Proving the ground-state spin of a seven-site piece of the triangular lattice as a hopping varies

The sites, with one orbital each, lie on a triangular grid:

 1   2       3
   4   5   6
     7

The nine nearest-neighbour bonds are 1–2, 4–5–6, 1–4, 2–4, 2–5, 3–6, 4–7 and 5–7. The Hamiltonian is H = −t Σ hᵢⱼ + U Σ nᵢ↑nᵢ↓, where hᵢⱼ = Σσ (c†ᵢσ cⱼσ + h.c.) hops along a bond. Here t = −1 and U = 8, so energies are in units of |t|.

Let H(λ) be this Hamiltonian with the hopping on 2–4 multiplied by λ. E(S) is the finite model's lowest energy with four electrons and total spin S. Which spin is lowest at each point of 0.2 ≤ λ ≤ 1?

Lower bounds are rounded down, intervals where the spin is proved are rounded inwards, and those that contain a crossing outwards. Percentages come from the printed intervals.

Values on a grid prove nothing in between, but each E is a minimum of functions linear in λ, and so is concave. It therefore lies above the chord through any two lower bounds, between their points, and below the straight line ⟨H(λ)⟩ of any one trial state, whose slope is that state's hopping energy on the scaled bonds per unit λ. The lower bounds below come from verified Cholesky factorizations (the numbers of multiplets are 196 for S = 0 and 210 for S = 1; 0.2 s in all), and the lines from the lowest state at each point, rounded upwards.

λ | E(0) ≥ | line above E(0) | E(1) ≥ | line above E(1) | other spins ≥
0.2 | −5.2527 | −5.3742 + 0.6084λ | −5.1712 | −5.27 + 0.4946λ | −4.4526
0.5 | −5.0972 | −5.3031 + 0.4121λ | −5.0630 | −5.165 + 0.2044λ | −4.5478
0.64 | −5.0486 | −5.2253 + 0.2763λ | −5.0465 | −5.065 + 0.0292λ | −4.6043
0.7 | −5.0341 | −5.1778 + 0.2055λ | −5.0470 | −5.0141 − 0.0469λ | −4.6304
1 | −5.0366 | −4.8043 − 0.2321λ | −5.1109 | −4.7581 − 0.3527λ | −4.7756

The lines above E(1) from λ = 0.7 and 1 meet at λ ≈ 0.83715, at a height of −5.0534. The nearest rival chord, under E(0), is at −5.0352 there and clears both ends too, so S = 1 on that whole interval. Between λ = 0.64 and 0.7, the chord under E(1) minus the line −5.2253 + 0.2763λ above E(0) goes from 0.001968 to −0.01511, which gives S = 0 from 0.64 up to 0.6469. Between λ = 0.7 and 0.64, the chord under E(0) minus the line −5.0141 − 0.0469λ above E(1) goes from 0.01283 to −0.004484, which gives S = 1 from 0.7 down to 0.656. The points were chosen one at a time, each near the middle of a long stretch that was still open. Using every interval's chords and the lines from its two ends, they decide this much:

point added | proved | share of the range left open
0.2 and 1 | S = 0 on (0.2, 0.352); S = 1 on (0.881, 1) | 66%
0.5 | S = 0 on (0.2, 0.567); S = 1 on (0.844, 1) | 35%
0.7 | S = 0 on (0.2, 0.602); S = 1 on (0.665, 1) | 7.9%
0.64 | S = 0 on (0.2, 0.6469); S = 1 on (0.6508, 1) | 0.49%

The singlet and the triplet cross somewhere in 0.6469 ≤ λ ≤ 0.6508. At λ = 0.64 their lines' slopes are 0.2763 and 0.0292, so raising λ favours the triplet.